Proving the ground-state spin of a dimer of σ-, π- and δ-bonded ions with 11 electrons as Hund's coupling varies

The cluster has eight orbitals and 11 electrons, with model parameters in eV:
- ions A and B: orbitals σ, π, π′ and δ at ε = 0, with σ raised by 1; U = 4, J = 0.8
Each atom has Σ εᵢnᵢ + U Σ nᵢ↑nᵢ↓, plus Kanamori's (U − 5J/2)nᵢnⱼ − 2J Sᵢ·Sⱼ + J(c†ᵢ↑c†ᵢ↓cⱼ↓cⱼ↑ + h.c.) for each pair of its orbitals. The hopping −t Σσ (c†ᵢσ cⱼσ + h.c.) has t = 2 for A(σ)–B(σ); t = 1 for A(π)–B(π) and A(π′)–B(π′); t = 0.25 for A(δ)–B(δ).

Let H(λ) be this Hamiltonian with J multiplied by λ. E(S) is the finite model's lowest energy with 11 electrons and total spin S. Which spin is lowest at each point of 0.4 ≤ λ ≤ 1?

Lower bounds are rounded down, intervals where the spin is proved are rounded inwards, and those that contain a crossing outwards. Percentages come from the printed intervals.

Values on a grid prove nothing in between, but each E is a minimum of functions linear in λ, and so is concave. It therefore lies above the chord through any two lower bounds, between their points, and below the straight line ⟨H(λ)⟩ of any one trial state, whose slope is that state's energy of the J terms per unit λ. The lower bounds below come from verified Cholesky factorizations (the numbers of multiplets are 1008 for S = 1/2 and 504 for S = 3/2; 1.9 s in all), and the lines from the lowest state at each point, rounded upwards.

λ | E(1/2) ≥ | line above E(1/2) | E(3/2) ≥ | line above E(3/2) | other spins ≥
0.4 | 79.3282 | 96.7255 − 43.493λ | 79.5602 | 97.2581 − 44.2446λ | 81.5032
0.76 | 63.5651 | 97.0511 − 44.0603λ | 63.5692 | 97.4651 − 44.5997λ | 64.9736
0.8 | 61.8016 | 97.0946 − 44.1161λ | 61.7844 | 97.4979 − 44.6417λ | 63.1341
1 | 52.9521 | 97.3251 − 44.3729λ | 52.8341 | 97.6997 − 44.8655λ | 53.9254

The lines above E(1/2) from λ = 0.4 and 0.76 meet at λ ≈ 0.573947, at a height of 71.7628. The nearest rival chord, under E(3/2), is at 71.8336 there and clears both ends too, so S = 1/2 on that whole interval. Between λ = 0.76 and 0.8, the chord under E(3/2) minus the line 97.0511 − 44.0603λ above E(1/2) goes from 0.003928 to −0.01846, which gives S = 1/2 from 0.76 up to 0.7670. Between λ = 0.8 and 0.76, the chord under E(1/2) minus the line 97.4979 − 44.6417λ above E(3/2) goes from 0.01706 to −0.005108, which gives S = 3/2 from 0.8 down to 0.770. The points were chosen one at a time, each near the middle of a long stretch that was still open. Using every interval's chords and the lines from its two ends, they decide this much:

point added | proved | share of the range left open
0.4 and 1 | S = 1/2 on (0.4, 0.62); S = 3/2 on (0.87, 1) | 42%
0.8 | S = 1/2 on (0.4, 0.746); S = 3/2 on (0.78, 1) | 5.7%
0.76 | S = 1/2 on (0.4, 0.767); S = 3/2 on (0.7683, 1) | 0.22%

The doublet and the quartet cross somewhere in 0.7670 ≤ λ ≤ 0.7683. At λ = 0.76 their lines' slopes are −44.0603 and −44.5997, so raising λ favours the quartet.